The mean radius and inner probability of a donor with a central-cell attraction, for l = 1

One particle moves in the 3D continuum with H = −½∇² + V, where V = −1/r − exp(−r/5)/(4r). Its lowest state with angular momentum l = 1 is ψ, with energy E₀. Enclose the mean radius ⟨r⟩ and the inner probability P that r < 6, using trial functions that are r exp(−κr) times a polynomial of n terms. Bounds are rounded outwards. Widths are taken from the printed bounds; other table entries, intermediate steps and diagnostics use unrounded values.

The bound τ is rounded up, except where it multiplies another number. The table's energies E are rounded up too.

The exponential is at most 1, so V ≥ −5/(4r), and the second l = 1 level is at least that Coulomb problem's, β = −25/288.

Take the radial trial function φ = (1 − r/50)g, with g = r exp(−3r/5). Averages over the density g²r² are [rᵏ exp(−μr)] = (324/3125)(k + 4)!/(6/5 + μ)^(k + 5). Hφ = hg, with h = 6/(25r) − 49/250 + 9r/2500 + (−1/(4r) + 1/200) exp(−r/5). The squared norm is 1 − 1/6 + 1/120 = 101/120, while [(1 − r/50)h] ≈ 9/125 − 251/1250 + 47/1500 − 3/2000 − 486/12005 + 1944/420175 − 0.0001652373 ≈ −0.134988 and [h²] ≈ 0.0216644. So E ≈ −0.16038, which before rounding leaves the variance σ² ≈ 1.7371×10⁻⁵. By Temple and Eckart, φ's angle to ψ has tan θ ≤ τ = σ/(β − E) = 0.0041678/0.073577 ≈ 0.05665.

A small angle alone does not bound an unbounded A. But expanding ⟨ψ|A|φ⟩ about either state shows that their means differ by at most τ(Δ + Δ_ψ), where Δ and Δ_ψ are the standard deviations of A in φ and ψ. For A = r, φ has ⟨A⟩ = 2435/606 ≈ 4.018 and ⟨A²⟩ = 17600/909, so Δ = 1.793. The gap limits ψ's spread: Aψ's excited part has the energy ½⟨A′²⟩, so Δ_ψ² ≤ ⟨A′²⟩/(2(β − E)) ≤ 2.607². So ⟨A⟩ ≤ 4.018 + 0.05665×(1.793 + 2.607) ≈ 4.268. From below, A ≥ 0 is enough (Weinhold): ⟨A⟩ ≥ ⟨ψ|A|φ⟩²/4.018 ≥ (4.018 − 0.05665×1.793)²/(4.018(1 + τ²)) ≈ 3.805.

In φ, P = 1 − 179.89 exp(−36/5) ≈ 0.8657 = sin²(1.196). A projector's angle changes by at most θ ≤ 0.05659, so P lies in [0.824, 0.902].

Each row takes the round κ with the least τ, in a range set by a numerical estimate of ⟨r⟩, with round coefficients up to n = 2 and Ritz vectors beyond, all evaluated in exact rationals. The times leave out the search:
n | κ | ms | E | σ | τ | ⟨r⟩ in φ | in ψ | P in φ | in ψ
1 | 3/5 | 0.6 | −0.160483 | 0.00513 | 0.0697 | 4.167 | [3.89, 4.48] | 0.8445 | [0.790, 0.892]
2 | 3/5 | 0.9 | −0.160382 | 0.00417 | 0.0567 | 4.018 | [3.80, 4.27] | 0.8657 | [0.824, 0.902]
3 | 5/8 | 2 | −0.160521 | 0.000359 | 0.00488 | 4.143 | [4.124, 4.166] | 0.8461 | [0.8425, 0.8496]
4 | 5/8 | 3 | −0.160521 | 0.000136 | 0.00186 | 4.143 | [4.136, 4.152] | 0.8461 | [0.8447, 0.8474]
6 | 2/3 | 5 | −0.160521 | 4.43×10⁻⁶ | 6.02×10⁻⁵ | 4.14312 | [4.14289, 4.14339] | 0.846088 | [0.846044, 0.846132]
8 | 2/3 | 8 | −0.160521 | 2.09×10⁻⁷ | 2.84×10⁻⁶ | 4.143119 | [4.143108, 4.143132] | 0.8460879 | [0.8460858, 0.8460900]

The last intervals are 0.00058% and 0.00050% of their middles wide. Finite differences (uncertified) give ⟨r⟩ = 4.143 and P = 0.8461, and the rest of the spectrum from −0.0644, so β keeps 77% of the gap. The worked φ's true tan θ is 0.035, against 0.057. For ⟨r⟩, the true Δ_ψ is 1.88, against the last row's bound of 2.61.